Casimir bounds for Fe₆Ni₆ as a triangular orthobicupola

Sites 1…6 are Fe³⁺ (s = 5/2); sites 7…12 are Ni²⁺ (s = 1). H = Σ J Sᵢ·Sⱼ over 24 bonds (model values, cm⁻¹):
J = 50 on 1–2, 3–4, 5–6
J = 40 on 1–7, 1–10, 2–7, 2–10, 3–8, 3–11, 4–8, 4–11, 5–9, 5–12, 6–9, 6–12
J = 10 on 1–6, 2–3, 4–5
J = −8 on 7–8, 7–9, 8–9, 10–11, 10–12, 11–12
Bound E₀, the lowest of its 3.4×10⁷ energies, by splitting H into solvable pieces.

Bounds are rounded outwards (lower ones down, upper ones up). Gaps, the slack and its shares come from the printed numbers.

If H is a sum of pieces, E₀ is at least the sum of their lowest eigenvalues. S(A) sums the spins on the sites A, so S(A)² = Σ s(s+1) + 2Σ Sᵢ·Sⱼ. Two such spins of sizes a and b, coupled to c (written a ⊗ b → c), have S(A)·S(B) = [c(c+1) − a(a+1) − b(b+1)]/2. Images are under the 12 symmetries generated by (7 10)(8 11)(9 12), (1 2)(3 6)(4 5)(8 9)(11 12) and (1 3 5)(2 4 6)(7 8 9)(10 11 12).

Minimizing each bond, E₀ ≥ −3×50×(5/2)×(5/2 + 1) − 3×10×(5/2)×(5/2 + 1) − 12×40×1×(5/2 + 1) − 6×8×1×1 = −3303. That would need S₁·S(2,6,7,10) = −2×8.75 − 2×3.5 = −24.5, below its minimum −20.

A star is a site with some of its neighbours. A linear program shares the couplings among stars:
  5 S₁·S(2,6,7,10) ≥ −5×(5/2)×(7 + 1) = −100 [6 images]
  20 S₁·S(2,7,10) ≥ −20×(5/2)×(9/2 + 1) = −275 [6 images]
  15 S₇·S(1,2) ≥ −15×1×(5 + 1) = −90; likewise S₈·S(3,4), S₉·S(5,6), S₁₀·S(1,2), S₁₁·S(3,4) and S₁₂·S(5,6)
  −8 S₇·S₈ ≥ −8×1×1 = −8; likewise S₇·S₉, S₈·S₉, S₁₀·S₁₁, S₁₀·S₁₂ and S₁₁·S₁₂
Pairs in several pieces get their full J: 2×20 + 2×5 = 50 on 1–2; 2×5 = 10 on 1–6; 20 + 15 + 5 = 40 on 1–7 (and pairs equivalent by symmetry). So E₀ ≥ −6×100 − 6×275 − 6×90 − 6×8 = −2838. No weights do better: ⟨Sᵢ·Sⱼ⟩ = −7.75 on 1–2, 3–4, 5–6; −6.25 on 1–6, 2–3, 4–5; −3 on 1–7, 1–10, 2–7, 2–10, 3–8, 3–11, 4–8, 4–11, 5–9, 5–12, 6–9, 6–12; 1 on 7–8, 7–9, 8–9, 10–11, 10–12, 11–12 obeys all such inequalities at this energy. But it makes S(1,2,7)² = 19.5 + 2×(−7.75 − 2×3) = −8, below its minimum 0.

Adding triangles:
  5 S₁·S(6,7,10) ≥ −5×(5/2)×(9/2 + 1) = −68.75 [6 images]
  12.5 S(1,2,7)² ≥ 0; likewise S(1,2,10)², S(3,4,8)², S(3,4,11)², S(5,6,9)² and S(5,6,12)²
  10 S₇·S(1,2) ≥ −10×1×(5 + 1) = −60; likewise S₈·S(3,4), S₉·S(5,6), S₁₀·S(1,2), S₁₁·S(3,4) and S₁₂·S(5,6)
  −8 S₇·S₈ ≥ −8×1×1 = −8; likewise S₇·S₉, S₈·S₉, S₁₀·S₁₁, S₁₀·S₁₂ and S₁₁·S₁₂
Pairs in several pieces get their full J: 2×25 = 50 on 1–2; 2×5 = 10 on 1–6; 25 + 10 + 5 = 40 on 1–7 (and pairs equivalent by symmetry). Subtract the squares' s(s+1) terms, 150×8.75 + 75×2 = 1462.5. So E₀ ≥ −6×68.75 − 6×60 − 6×8 − 1462.5 = −2283. Bicliques such as S(1,2)·S(7,10) gain nothing.

S(A)², S(B)² and S(A)·S(B) commute, so mixed pieces are solvable too, bonded or not:
  1.4 S₁·S(2,6,7,8,10) + 0.35 S(2,6,7,8,10)² is least at 5/2 ⊗ 5 → 5/2: 1.4×(−15) + 0.35×30 = −10.5 [12 images]
  −0.6 S(1,7)·S(3,4,5,9) + 0.25 S(1,7)² + 0.25 S(3,4,5,9)² is least at 7/2 ⊗ 7/2 → 7: −0.6×12.25 + 0.25×15.75 + 0.25×15.75 = 0.525 [12 images]
  2.2 S(7,11)·S(1,2,3,4) + 1.7 S(7,11)² + 0.6 S(1,2,3,4)² is least at 2 ⊗ 3 → 1: 2.2×(−8) + 1.7×6 + 0.6×12 = −0.2 [6 images]
  −2.4 S(7,11)·S(5,6,9,12) + 2.4 S(5,6,9,12)² is least at 2 ⊗ 1 → 3: −2.4×2 + 2.4×2 = 0 [6 images]
  18.8 S(1,2)·S(7,10) + 14 S(1,2)² − 6.2 S(7,10)² is least at 2 ⊗ 2 → 0: 18.8×(−6) + 14×6 − 6.2×6 = −66 [3 images]
  −1.2 S(1,7)·S(3,8) + 0.55 S(1,7)² + 0.45 S(3,8)² is least at 7/2 ⊗ 7/2 → 7: −1.2×12.25 + 0.55×15.75 + 0.45×15.75 = 1.05 [12 images]
  −S₇·S₈ ≥ −1×1 = −1; likewise S₇·S₉, S₈·S₉, S₁₀·S₁₁, S₁₀·S₁₂ and S₁₁·S₁₂
Pairs in several pieces get their full J: 28 + 2×4.8 + 4×1.4 + 4×1.2 + 4×0.5 = 50 on 1–2; 2×1.2 + 2×0.7 + 2×0.5 − 4×0.6 − 2×1.2 = 0 on 1–3; 2×1.2 − 4×0.6 = 0 on 1–4; 4×1.4 + 2×1.2 + 4×0.5 = 10 on 1–6; 18.8 + 2×4.8 + 2×2.2 + 2×1.4 + 1.1 + 0.9 + 2×0.7 + 2×0.5 = 40 on 1–7; 2.2 + 1.4 + 0.7 + 0.5 − 2×0.6 − 1.2 − 2.4 = 0 on 1–8; 2.2 + 3×0.7 + 0.5 − 2×0.6 − 1.2 − 2.4 = 0 on 1–9; 2×0.7 − 2×0.6 − 1 − 2×1.2 − 2×2.4 = −8 on 7–8; 2×4.8 + 4×0.7 − 12.4 = 0 on 7–10; 3.4 + 2×0.7 − 2×2.4 = 0 on 7–11 (and pairs equivalent by symmetry). Subtract the squares' s(s+1) terms, 159.6×8.75 + 42.6×2 = 1481.7. So E₀ ≥ −12×10.5 + 12×0.525 − 6×0.2 − 3×66 + 12×1.05 − 6×1 − 1481.7 = −1794.

Any state's mean energy bounds E₀ from above. A collinear state with 2, 4, 6 down frustrates 1–7, 1–10, 3–8, 3–11, 5–9, 5–12 and gives −3×312.5 − 6×100 − 3×62.5 − 6×8 + 6×100 = −1173. In a coupled state Sᵢ acts as gᵢS(A) (projection theorem), with g = 1 at first. Joining A to B adds the energy K times the product S(A)·S(B), where K = Σ J gᵢgⱼ over the bonds between them:
  Align S(7,10) to 2: g = 1/2.
  Align S(8,11) to 2: g = 1/2.
  Align S(9,12) to 2: g = 1/2.
  S₂ with S(7,10), 5/2 ⊗ 2 → 5/2: product (8.75 − 8.75 − 6)/2 = −3, K = 2×40×(1/2) = 40, energy −120; g scales by (8.75 − 3)/8.75 = 23/35 and 12/35.
  S₃ with S₄, 5/2 ⊗ 5/2 → 2: product (6 − 8.75 − 8.75)/2 = −5.75, K = 50, energy −287.5; g scales by 1/2 and 1/2.
  S₅ with S(9,12), 5/2 ⊗ 2 → 5/2: product (8.75 − 8.75 − 6)/2 = −3, K = 2×40×(1/2) = 40, energy −120; g scales by (8.75 − 3)/8.75 = 23/35 and 12/35.
  S(5,9,12) with S₆, 5/2 ⊗ 5/2 → 0: product (0 − 8.75 − 8.75)/2 = −8.75, K = 50×(23/35) + 2×40×(6/35) = 326/7, energy −407.5.
  S₁ with S(2,7,10), 5/2 ⊗ 5/2 → 0: product (0 − 8.75 − 8.75)/2 = −8.75, K = 50×(23/35) + 2×40×(6/35) = 326/7, energy −407.5.
  S(3,4) with S(8,11), 2 ⊗ 2 → 0: product (0 − 6 − 6)/2 = −6, K = 4×40×(1/2)×(1/2) = 40, energy −240.
So E₀ ≤ −2×120 − 287.5 − 2×407.5 − 240 = −1582.5, with S = 0.

method | certified E₀ | relative gap to −1664.3
24 bonds | ≥ −3303.0 | 98.5%
+ 132 stars | ≥ −2838.0 | 71%
+ 8 triangles | ≥ −2283.0 | 37%
+ 9 bicliques | ≥ −2283.0 | 37%
57 pieces as above | ≥ −1794.0 | 7.8%
best mixed pieces found on pairs, ≤ 6 connected sites, stars or bicliques (0.1 s) | ≥ −1789.7 | 7.5%
SDP, ⟨O†O⟩ ≥ 0 for O linear in the spins (10 moments, <0.1 s) | ≥ −1991.1 | 20%
SDP, O quadratic (236 moments, 0.3 s) | ≥ −1694.9 | 1.8%
collinear | ≤ −1173.0 | 30%
coupled | ≤ −1582.5 | 4.9%
matrix-product state (80 multiplets kept, S = 1, 2 s) | ≤ −1664.3 | 0

Uncertified ⟨Sᵢ·Sⱼ⟩, averaged over images, in the matrix-product state (coupled state in brackets): −6.21 (−5.75) on 1–2, −4.29 (0.00) on 1–6, −1.22 (−1.50) on 1–7, 0.44 (0.00) on 7–8. The last split's slack, −1664.3 + 1794 = 129.7, divides among its pieces by how far their means in that state (from unrounded correlations) exceed their minima:
piece | mean | minimum | share with images
−1.2 S(1,7)·S(3,8) + 0.55 S(1,7)² + 0.45 S(3,8)² | 3.56 | 1.05 | 23%
18.8 S(1,2)·S(7,10) + 14 S(1,2)² − 6.2 S(7,10)² | −57.4 | −66 | 20%
−0.6 S(1,7)·S(3,4,5,9) + 0.25 S(1,7)² + 0.25 S(3,4,5,9)² | 2.6 | 0.525 | 19%
1.4 S₁·S(2,6,7,8,10) + 0.35 S(2,6,7,8,10)² | −8.8 | −10.5 | 16%
−2.4 S(7,11)·S(5,6,9,12) + 2.4 S(5,6,9,12)² | 2.46 | 0 | 11%
2.2 S(7,11)·S(1,2,3,4) + 1.7 S(7,11)² + 0.6 S(1,2,3,4)² | 1.4 | −0.2 | 7%
−S₇·S₈ | −0.44 | −1 | 3%
Rounding makes the shares total 99%.